Moment hierarchy for the spin-1/2 XYZ model on the anisotropic J₁–J₂ square lattice, J = (0.6, 0.5, 1), η = 0.8, Δ = −0.3

Spins 1/2 with Pauli matrices X, Y, Z sit on the infinite anisotropic J₁–J₂ square lattice (chains coupled by rungs and diagonals). Its 2D cell has one site (A), and A(1,0) is A shifted by (1,0) cells. Each cell's four bonds form three symmetry classes:
class 1, J₁ = 0.6: A–A(1,0) (making chains)
class 2, J₂ = 0.5: A–A(0,1) (making chains)
class 3, J₃ = 1: A–A(1,1), A–A(1,−1) (second neighbours, making separate nets)
H = Σ J (XᵢXⱼ + η YᵢYⱼ + Δ ZᵢZⱼ) counts each bond once, with η = 0.8 and Δ = −0.3. Bound the ground-state energy per site, e.

Bounds and proved ranges are rounded outwards (lower ends down, upper ends up). Gaps and percentages come from the printed numbers.

Let x₁, x₂, x₃ be the means of ⟨XX⟩ over each class, y₁, y₂, y₃ those of ⟨YY⟩ over each class and z₁, z₂, z₃ those of ⟨ZZ⟩ over each class. Then e = 0.6 x₁ + 0.5 x₂ + 2x₃ + 0.48 y₁ + 0.4 y₂ + 1.6 y₃ − 0.18 z₁ − 0.15 z₂ − 0.6 z₃. One bond splits into blocks with ZZ = −1 and 1, with levels −0.9, 1.26, −0.3, −0.06 in class 1; −0.75, 1.05, −0.25, −0.05 in class 2; −1.5, 2.1, −0.5, −0.1 in class 3. Term by term, e ≥ −0.9 − 0.75 − 2 × 1.5 = −4.6500.

Any state bounds e from above. These repeat a unit along the given cell vectors, perhaps with commuting or disjoint gates on top, so that interval arithmetic can evaluate them on the infinite lattice.
optimized unit | repeated by | e ≤
two unentangled spins | (2,0) (0,1) | −2.1 + 10⁻⁶
two spins with 8 commuting gates exp(−iθSᶻSᶻ), one a bond, in local axes | (2,0) (0,1) | −2.1512
one 16-site cluster | (4,0) (0,4) | −2.1352
one 16-site cluster joined by four 4-site gates | (4,0) (0,4) | −2.1495

The matrix ⟨P†Q⟩ over any list of operators is positive semidefinite in every state. A ground state averaged over symmetries keeps its energy, so entries can be equated under translations and 4 point operations, and many vanish or coincide by spin symmetries and time reversal. Optimizing over the remaining entries, or moments, is a semidefinite program, whose dual certificate is verified in interval arithmetic. The list is centred on A, with 1 included, and reach is the sum of an operator's sites' distances from the centre, in bonds. For example, with A, A(1,0), A(0,1), A(1,1) as sites 0 to 3, the matrix's real part includes
P \ Q | X₀ | X₁ | X₂ | iZ₀Y₂ | iZ₀Y₃
X₀ | 1 | x₁ | x₂ | y₂ | y₃
X₁ | x₁ | 1 | x₃ | 0 | 0
X₂ | x₂ | x₃ | 1 | −z₂ | 0
iZ₀Y₂ | y₂ | 0 | −z₂ | 1 | y₁
iZ₀Y₃ | y₃ | 0 | 0 | y₁ | 1

rung | operators added (how many) | moments | e ≥ | relative gap to −2.1512 | seconds
1 | X, Y, Z to reach 1 (27); H's own bond strings to reach 1 (24) | 24 | −2.2504 | 4.6% | <0.1
2 | X, Y, Z to reach 3 (147); H's own bond strings to reach 4 (216) | 1200 | −2.2504 | 4.6% | 1
3 | other Pauli strings on bonds to reach 2 (120) | 1380 | −2.1771 | 1.2% | 2
4 | X, Y, Z to reach 7 (675); H's own bond strings to reach 5 (384); other Pauli strings on bonds to reach 4 (432) | 4158 | −2.1697 | 0.86% | 47

Starting from rung 3's −2.1771, each group of operators is either dropped or extended by one shell, and the extensions' gains were used to choose rung 4:
operators | e ≥ if dropped | next reach (how many) | moments | e ≥ if extended
X, Y, Z | −2.2489 | 4 (243) | 1476 | −2.1728
H's own bond strings | −2.1771 | 5 (384) | 2406 | −2.1771
other Pauli strings on bonds | −2.2504 | 3 (312) | 2157 | −2.1729
Dropping other Pauli strings on bonds costs most, 0.0733 or 283% of that rung's gap.

Rung 4 raises the −4.6500 found by hand to −2.1697, with a separate certificate that isn't printed. So −2.1697 ≤ e ≤ −2.1512, which is 0.0512 to 0.0697 below the unentangled state's −2.1. Diagonalizing 16 sites with periods (4,0) (0,4) gives an uncertified −2.1698, which the lower bound rules out for the infinite lattice. Minimizing and maximizing a mean under rung 3 and e ≤ −2.1512 bounds it too.
symmetry-averaged mean | rung 4, uncertified | best trial state | proved range
x₁ | −0.943 | −0.975 | −0.991 to −0.594
x₂ | 0.940 | 0.977 | 0.587 to 0.992
x₃ | −0.957 | −0.980 | not run
y₁ | −0.028 | −0.018 | not run
y₂ | −0.044 | −0.039 | not run
y₃ | −0.114 | −0.070 | not run
z₁ | −0.035 | −0.030 | not run
z₂ | 0.053 | 0.046 | not run
z₃ | −0.091 | −0.072 | −0.166 to −0.032
XX on A–A(2,0) (2 steps) | 0.948 | not run | 0.796 to 0.992
XX on A–A(0,2) (2 steps) | 0.948 | not run | 0.800 to 0.992
XX on A–A(3,0) (3 steps) | −0.941 | not run | −0.992 to −0.591
XX on A–A(0,3) (3 steps) | 0.939 | not run | not run
XX on A–A(4,0) (4 steps) | 0.943 | not run | not run

At other values of Δ, rung 3 and a state with commuting gates, its repeating unit and angles chosen afresh for each row, give these bounds, beside some of the rung's uncertified means:
Δ | e ≥ | e ≤ | relative gap | z₁ | z₂ | z₃ | XX on A–A(2,0)
−0.9 | −2.7981 | −2.7946 | 0.13% | 0.99 | 0.99 | 0.99 | 0.02
−0.7 | −2.1920 | −2.1758 | 0.74% | 0.86 | 0.87 | 0.86 | 0.19
−0.5 | −2.1476 | −2.1224 | 1.2% | −0.01 | 0.08 | −0.06 | 0.96
−0.1 | −2.2249 | −2.1864 | 1.8% | −0.05 | 0.04 | −0.13 | 0.90
0.1 | −2.2883 | −2.2348 | 2.4% | −0.07 | 0.03 | −0.17 | 0.85
0.5 | −2.4628 | −2.3629 | 4.2% | −0.09 | 0.03 | −0.24 | 0.74